Matching powers in a factorization for a sextic potential on the half-line

(a) A particle on the half-line x > 0, with ψ(0) = 0, has H = −d²/dx² + V with V = x⁶ + x⁴ − 9x²/2 (ħ²/2m = 1). E₀ is its lowest energy. Choose the factorization so as to cancel as much of V as possible. Does it give E₀ exactly?
(b) As in (a), with V = 9x⁶/4 + 3x⁴/2 − 7x².
(c) As in (a), with V = 4x⁶ + 2x⁴ − 19x²/2.

Bounds are rounded outwards (lower ones down, upper ones up). Gaps and percentages come from the rounded numbers as printed.

(a) Writing ψ = xf(x) makes f a radial function in 3 dimensions, with ∇²f = f″ + 2f′/x and weight x².

For real W(x), integrating ‖f′ + Wf‖² by parts gives H = A†A + U, with A = d/dx + W and U = V + div W − W², where div W = W′ + 2W/x (it is enough to treat f that vanish near x = 0). As A†A ≥ 0, E₀ ≥ inf U, and a number lies under U if the difference can be written with no negative term. Take W = ax³ + bx, and cancel the coefficients in U of
  x⁶: 1 − a² = 0, take a = 1
  x⁴: 1 − 2ab = 1 − 2b = 0, so b = 1/2

With W = x³ + x/2,
  div W = 5x² + 3/2 and W² = x⁶ + x⁴ + x²/4
  U = x²/4 + 3/2
  U − 3/2 = x²/4 ≥ 0
so E₀ ≥ 3/2 = 1.5, though not with equality, as U isn't constant.

It pays to cancel less. For W = 29x³/30 + 17x/30,
  div W = 29x²/6 + 17/10 and W² = 841x⁶/900 + 493x⁴/450 + 289x²/900
  U = 59x⁶/900 − 43x⁴/450 + 11x²/900 + 17/10
  U − 42/25 = 59x⁶/900 − 43x⁴/450 + 11x²/900 + 1/50 = (59/900)x²(x² − 1)² + (8/225)(x² − 3/4)² ≥ 0
so E₀ ≥ 42/25 = 1.68.

Upper bound. The mean energy of any trial state is at least E₀. The state f = e^(−ax²/2) has ⟨xⁿ⁺²⟩/⟨xⁿ⟩ = (n + 3)/(2a), and kinetic energy 3a/2. So ⟨H⟩ = 3a/2 + 105/(8a³) + 15/(4a²) − 27/(4a), which has a minimum near a = 2.05, and a = 2 gives E₀ ≤ 3 + 105/64 + 15/16 − 27/8 = 141/64 < 2.204.

A more flexible state does better. Take f = (1 + 2x²)φ with φ = e^(−3x²/2), so that f′/φ = x − 6x³. Averaging over the normalized φ², ⟨xⁿ⁺²⟩/⟨xⁿ⟩ = (n + 3)/6, so ⟨x²⟩ = 1/2, ⟨x⁴⟩ = 5/12, ⟨x⁶⟩ = 35/72, ⟨x⁸⟩ = 35/48 and ⟨x¹⁰⟩ = 385/288. Then
  norm = ⟨4x⁴ + 4x² + 1⟩ = 5/3 + 2 + 1 = 14/3
  kinetic = ⟨36x⁶ − 12x⁴ + x²⟩ = 35/2 − 5 + 1/2 = 13
  potential = ⟨4x¹⁰ + 8x⁸ − 13x⁶ − 17x⁴ − 9x²/2⟩ = 385/72 + 35/6 − 455/72 − 85/12 − 9/4 = −161/36
and E₀ ≤ (13 − 161/36)/(14/3) = 307/168 < 1.828.

So 1.680 ≤ E₀ ≤ 1.828, a gap of 3.5% of the zero-point energy (4.23). Numerically (uncertified) E₀ ≈ 1.7147. On the same scale the lower bounds 1.500 and 1.680 miss it by 5.1% and 0.82%, and the upper bounds 2.204 and 1.828 by 12% and 2.7%.

(b) Take W = ax³ + bx, and cancel the coefficients in U of
  x⁶: 9/4 − a² = 0, take a = 3/2
  x⁴: 3/2 − 2ab = 3/2 − 3b = 0, so b = 1/2

With W = 3x³/2 + x/2,
  div W = 15x²/2 + 3/2 and W² = 9x⁶/4 + 3x⁴/2 + x²/4
  U = x²/4 + 3/2
  U − 3/2 = x²/4 ≥ 0
so E₀ ≥ 3/2 = 1.5, though not with equality, as U isn't constant.

It pays to cancel less. For W = 59x³/40 + 11x/20,
  div W = 59x²/8 + 33/20 and W² = 3481x⁶/1600 + 649x⁴/400 + 121x²/400
  U = 119x⁶/1600 − 49x⁴/400 + 29x²/400 + 33/20
  U − 33/20 = 119x⁶/1600 − 49x⁴/400 + 29x²/400 = (119/1600)x²(x² − 14/17)² + 3x²/136 ≥ 0
so E₀ ≥ 33/20 = 1.65.

Upper bound. The state f = e^(−ax²/2) has ⟨xⁿ⁺²⟩/⟨xⁿ⟩ = (n + 3)/(2a), and kinetic energy 3a/2. So ⟨H⟩ = 3a/2 + 945/(32a³) + 45/(8a²) − 21/(2a), which has a minimum near a = 2.44, and a = 5/2 gives E₀ ≤ 15/4 + 189/100 + 9/10 − 21/5 = 117/50 = 2.34.

A more flexible state does better. Take f = (1 + 5x²/2)φ with φ = e^(−15x²/8), so that f′/φ = 5x/4 − 75x³/8. Averaging over the normalized φ², ⟨xⁿ⁺²⟩/⟨xⁿ⟩ = 2(n + 3)/15, so ⟨x²⟩ = 2/5, ⟨x⁴⟩ = 4/15, ⟨x⁶⟩ = 56/225, ⟨x⁸⟩ = 112/375 and ⟨x¹⁰⟩ = 2464/5625. Then
  norm = ⟨25x⁴/4 + 5x² + 1⟩ = 5/3 + 2 + 1 = 14/3
  kinetic = ⟨5625x⁶/64 − 375x⁴/16 + 25x²/16⟩ = 175/8 − 25/4 + 5/8 = 65/4
  potential = ⟨225x¹⁰/16 + 165x⁸/8 − 34x⁶ − 67x⁴/2 − 7x²⟩ = 154/25 + 154/25 − 1904/225 − 134/15 − 14/5 = −1772/225
and E₀ ≤ (65/4 − 1772/225)/(14/3) = 7537/4200 < 1.795.

So 1.650 ≤ E₀ ≤ 1.795, a gap of 2.8% of the zero-point energy (5.17). Numerically (uncertified) E₀ ≈ 1.6818. On the same scale the lower bounds 1.500 and 1.650 miss it by 3.5% and 0.62%, and the upper bounds 2.340 and 1.795 by 13% and 2.2%.

(c) Take W = ax³ + bx, and cancel the coefficients in U of
  x⁶: 4 − a² = 0, take a = 2
  x⁴: 2 − 2ab = 2 − 4b = 0, so b = 1/2

With W = 2x³ + x/2,
  div W = 10x² + 3/2 and W² = 4x⁶ + 2x⁴ + x²/4
  U = x²/4 + 3/2
  U − 3/2 = x²/4 ≥ 0
so E₀ ≥ 3/2 = 1.5, though not with equality, as U isn't constant.

It pays to cancel less. For W = 79x³/40 + 11x/20,
  div W = 79x²/8 + 33/20 and W² = 6241x⁶/1600 + 869x⁴/400 + 121x²/400
  U = 159x⁶/1600 − 69x⁴/400 + 29x²/400 + 33/20
  U − 49/30 = 159x⁶/1600 − 69x⁴/400 + 29x²/400 + 1/60 = (x² − 1)²(159x²/1600 + 1/60) + 23x⁴/2400 + 31x²/4800 ≥ 0
so E₀ ≥ 49/30 > 1.633.

Upper bound. The state f = e^(−ax²/2) has ⟨xⁿ⁺²⟩/⟨xⁿ⟩ = (n + 3)/(2a), and kinetic energy 3a/2. So ⟨H⟩ = 3a/2 + 105/(2a³) + 15/(2a²) − 57/(4a), which has a minimum near a = 2.78, and a = 3 gives E₀ ≤ 9/2 + 35/18 + 5/6 − 19/4 = 91/36 < 2.528.

A more flexible state does better. Take f = (1 + 3x²)φ with φ = e^(−9x²/4), so that f′/φ = 3x/2 − 27x³/2. Averaging over the normalized φ², ⟨xⁿ⁺²⟩/⟨xⁿ⟩ = (n + 3)/9, so ⟨x²⟩ = 1/3, ⟨x⁴⟩ = 5/27, ⟨x⁶⟩ = 35/243, ⟨x⁸⟩ = 35/243 and ⟨x¹⁰⟩ = 385/2187. Then
  norm = ⟨9x⁴ + 6x² + 1⟩ = 5/3 + 2 + 1 = 14/3
  kinetic = ⟨729x⁶/4 − 81x⁴/2 + 9x²/4⟩ = 105/4 − 15/2 + 3/4 = 39/2
  potential = ⟨36x¹⁰ + 42x⁸ − 139x⁶/2 − 55x⁴ − 19x²/2⟩ = 1540/243 + 490/81 − 4865/486 − 275/27 − 19/6 = −889/81
and E₀ ≤ (39/2 − 889/81)/(14/3) = 1381/756 < 1.827.

So 1.633 ≤ E₀ ≤ 1.827, a gap of 3.2% of the zero-point energy (5.97). Numerically (uncertified) E₀ ≈ 1.6609. On the same scale the lower bounds 1.500 and 1.633 miss it by 2.7% and 0.47%, and the upper bounds 2.528 and 1.827 by 15% and 2.8%.